Second-order bounds on the Na–C midpoint density in quartet NaC

NaC has a bond of 2.24 Å, with z pointing from Na to C. Ĥ is the Coulomb Hamiltonian of 5 electrons (12 more are frozen) in 8 orbitals: 5σ² 6σ¹ 2π² of Hartree–Fock (ROHF) in cc-pVTZ, and the 4 virtual combinations closest to the ANO-RCC-MB space. Its rounded integrals define a finite-basis problem, not the continuum one. Energies are in Eh, with totals counted from E(ROHF) = −199.595 Eh. The spin-averaged Fock levels are 5σ −0.576 (86% on C), 6σ −0.027 (94% on C), 2π −0.012 (94% on C), 7σ 0.012 (97% on Na), 3π 0.083 (94% on Na) and 8σ 0.178 (84% on Na). Percentages are uncertified weights of orbitals on atoms and, below, of vectors in excitations i → a of the ROHF determinant (only the largest are listed).

ψ is the lowest of 144 ⁴A₂ states (in C₂v), and A is the Na–C midpoint density, the density of all electrons halfway between those nuclei (in a₀⁻³). Operators are projected on these states. Enclose ⟨A⟩ in ψ with a width quadratic in the error of the trial states φ: configuration interaction truncated by excitation rank. A sharp floor under the second level may be used. Bounds are rounded outwards. Widths are taken from the printed bounds; other table entries, intermediate steps and diagnostics use unrounded values.

As exceptions, shares of the width and ratios quoted in the text come from the printed numbers. The bound s on the sine of φ's angle to ψ is rounded up.

The one-electron matrix of A has the rounded eigenvalues 0 (×7), 0.025, and the frozen electrons add 0.00411. Filling the unrounded ones from either end with 4 up spins and 1 down spin gives A₋ = 0.0041 ≤ A ≤ A₊ = 0.0541. The second ⁴A₂ level (79% 6σ → 7σ), rounded down, is β = 0.101. A verified Cholesky factorization of Ĥ − β plus a rank-one term proves that only ψ lies below it (this step needs the whole matrix, and is not timed below). Let E and a be the means in φ, r = (Ĥ − E)φ, σ = ‖r‖ and f = (A − a)φ. By Temple and Eckart, the sine of φ's angle to ψ is at most s = σ/√(σ² + (β − E)²).

For x ⊥ φ, subtracting [Ĥ, |x⟩⟨φ| − |φ⟩⟨x|] from A leaves ⟨A⟩ unchanged since ψ is an eigenstate (the hypervirial theorem). In φ, the mean becomes a′ = a − 2⟨r, x⟩ and the spread ρ = ‖f − Kx‖, where K is Ĥ − E projected off φ. Splitting ψ along and across φ then puts ⟨A⟩ between a′ ∓ 2sρ + s²(A∓ − a′ ∓ 2σ‖x‖), and solving Kx ≈ f removes the term linear in s.

CISDT has E = −0.0105 and σ = 0.001809, so s = 0.001809/√(0.001809² + 0.1115²) ≈ 0.0163. It has a = 0.0376777, ‖f‖ = 0.01298 and ⟨r, f⟩ = −2.17×10⁻⁸. On f, K has mean 0.31372 and root mean square 0.34412, so the best multiple is x = (0.31372/0.34412²) f = 2.65 f, with ρ = 0.01298×√(1 − (0.31372/0.34412)²) ≈ 0.00533. With x minimizing ρ among m vectors f, Kf, …:
m | ms | ρ | ‖x‖ | a′ | 2sρ | lower | upper
0 | – | 0.0130 | 0 | 0.0376777 | 0.000421 | 0.03724 | 0.03811
1 | 0.4 | 0.00533 | 0.0344 | 0.0376779 | 0.000173 | 0.03749 | 0.03786
2 | 1 | 0.00302 | 0.0423 | 0.0376772 | 9.81×10⁻⁵ | 0.03757 | 0.03778
4 | 2 | 0.00199 | 0.0465 | 0.0376777 | 6.45×10⁻⁵ | 0.03760 | 0.03775
8 | 2 | 0.000492 | 0.0538 | 0.0376778 | 1.60×10⁻⁵ | 0.037652 | 0.037699
16 | 3 | 1.89×10⁻⁵ | 0.0548 | 0.0376778 | 6.15×10⁻⁷ | 0.037668 | 0.037683

At m = 16 the bounds are 0.0376778 − 6.15×10⁻⁷ − 0.000263×(0.03358 + 0.00020) and 0.0376778 + 6.15×10⁻⁷ + 0.000263×(0.01642 + 0.00020). The two terms in ρ are then 8.2% of the width, against 97% at m = 0. The last x is 56% 5σ → 6σ and 36% 6σ → 7σ, and its largest contributions to a′ − a are 1.9×10⁻⁷ (5σ 6σ 2π² → 7σ 3π² 8σ) and −1.8×10⁻⁷ (5σ² 2π² → 6σ 3π² 8σ).

Diagonalization gives 0.037678, from which these errors are counted. Each row uses the first m within 15% of its best width, and the last column divides its width by 0.000584, the distance from ROHF's 0.038262 to the uncertified true 0.037678 (A₋ or A₊ marks a bound no better than that):
φ | dimension | σ | s | error of a | of the last a′ | width at m = 0 | m used | lower | upper | relative width
ROHF | 1 | 0.0831 | 0.636 | 0.00058 | 0.00029 | 0.046 | 4 | 0.019 | 0.050 | 53
CIS | 14 | 0.0809 | 0.621 | 0.00055 | 0.00026 | 0.045 | 4 | 0.020 | 0.050 | 51
CISD | 59 | 0.0266 | 0.234 | 1.5×10⁻⁵ | 1.1×10⁻⁵ | 0.016 | 16 | 0.0356 | 0.0388 | 5.5
CISDT | 116 | 0.00181 | 0.0163 | −9.5×10⁻⁸ | 1.5×10⁻⁸ | 0.00087 | 16 | 0.037668 | 0.037683 | 0.026

From CIS to CISDT, s falls 38-fold, the plain width 52-fold and the corrected one 2000-fold. The ROHF value, 0.0382624, is first excluded by CISDT, and that proves that correlation in this space lowers ⟨A⟩ by 0.000579 to 0.000595 a₀⁻³. Of the uncertified shift, −0.000584, changes of occupation (chiefly 5σ −0.018, 2π −0.010, 7σ +0.007, 3π +0.014 and 8σ +0.012) supply −0.000260. The other −0.000324 is off-diagonal, A_pq times the density matrix, with its largest terms from 6σ–7σ (2×0.00255×(−0.0412) ≈ −0.00021) and 5σ–7σ (2×0.00205×(−0.0139) ≈ −5.7×10⁻⁵).

Changing Na–C from 2.24 Å, with new orbitals, CISDT gives:
Na–C | ROHF | range | s | m | ρ | a′ | lower | upper
1.90 Å | 0.06926 | [0.0167, 0.0951] | 0.014 | 16 | 1.2×10⁻⁵ | 0.068095 | 0.068084 | 0.068102
2.60 Å | 0.02204 | [0.001, 0.034] | 0.022 | 32 | 2.6×10⁻⁹ | 0.021774 | 0.021764 | 0.021780
3.00 Å | 0.01279 | [0.0002, 0.0234] | 0.027 | 32 | 1.0×10⁻⁸ | 0.012693 | 0.012684 | 0.012701
3.60 Å | 0.00456 | [0, 0.0133] | 0.049 | 32 | 3.5×10⁻⁸ | 0.004710 | 0.004697 | 0.004731

So ⟨A⟩ falls at each step from 1.90 Å to 3.60 Å.